A ring of 9 squares around 2/5 of a flux quantum

A B C ·
D ○ E F
G H I ·

A flux f = 2/5 threads the hole ○, and the lettered unit squares are field-free, with Neumann walls. Bound the lowest eigenvalue λ₁ of the continuum magnetic Laplacian.

Bounds, including those on the difference between two levels, are rounded outwards (lower ones down, upper ones up). Gaps and that difference come from the printed bounds.

For an upper bound, let ψ have constant modulus, and let its phase change only across the strips from the hole to the outside: B, D and H of length 1; EF of length 2. They add like resistors, to Σ1/length = 7/2, so λ₁ ≤ (4π/5)²/(9×7/2) ≤ 0.201.

From below, split ψ into its means on the squares and a remainder, which costs at least π². That gives 1/λ₁ ≤ 1/a + 1/π², where a is the lowest level of the squares' graph Laplacian, with the phase 4π/5 on GH. Less 0.0847, that matrix has these Gaussian pivots:

square | neighbours | diagonal | pivot
A | B D | 1.9153 | 1.915
B | A C | 1.9153 | 1.393
C | B E | 1.9153 | 1.198
D | A G | 1.9153 | 1.080
E | C F I | 2.9153 | 1.990
F | E | 0.9153 | 0.413
G | D H | 1.9153 | 0.896
H | G I | 1.9153 | 0.799
I | E H | 1.9153 | 8.6×10⁻⁵

All 9 are positive, so a > 0.0847 and λ₁ ≥ 0.0839. On Crouzeix–Raviart triangles of diameter h:

h | edges | Liu's bound | linear Ritz | gap/Ritz | time
1 | 63 | 0.097 | 0.131 | 26% | 10 ms
1/2 | 234 | 0.105 | 0.119 | 12% | 40 ms
1/4 | 900 | 0.1085 | 0.1138 | 4.7% | 50 ms
1/8 | 3528 | 0.1099 | 0.1121 | 2.0% | 0.1 s

Given Liu's bound on a higher level, Lehmann–Goerisch with quartic elements encloses two.

f | graph bound | given | λ₁ | λ₂ | strips' bound
1/16 | 0.00213 | λ₃ ≥ 0.782 | 0.002800 to 0.002802 | 0.5462 to 0.5463 | π²/2016 ≤ 0.00490
1/8 | 0.00853 | λ₃ ≥ 0.834 | 0.01118 to 0.01119 | 0.4977 to 0.4978 | π²/504 ≤ 0.0196
1/4 | 0.0337 | λ₃ ≥ 0.958 | 0.04441 to 0.04442 | 0.3835 to 0.3836 | π²/126 ≤ 0.0784
3/8 | 0.0743 | λ₃ ≥ 1.06 | 0.09819 to 0.09820 | 0.2758 to 0.2759 | π²/56 ≤ 0.177
2/5 | 0.0839 | λ₃ ≥ 1.08 | 0.1109 to 0.1110 | 0.2563 to 0.2564 | 32π²/1575 ≤ 0.201
7/16 | 0.0987 | λ₃ ≥ 1.1 | 0.1305 to 0.1307 | 0.2295 to 0.2296 | 7π²/288 ≤ 0.240
1/2 | 0.115 | λ₃ ≥ 1.11 | 0.1529 to 0.1530 | 0.2025 to 0.2026 | 2π²/63 ≤ 0.314

At f = 1/2 they avoid crossing by 0.0495 to 0.0497, and the lower quartic state has these probabilities, in percent and uncertified (rounding makes the sum 100.1%):

 2.7  8.7 16.7    ·
 0.4    ○ 19.3 24.2
 2.7  8.7 16.7    ·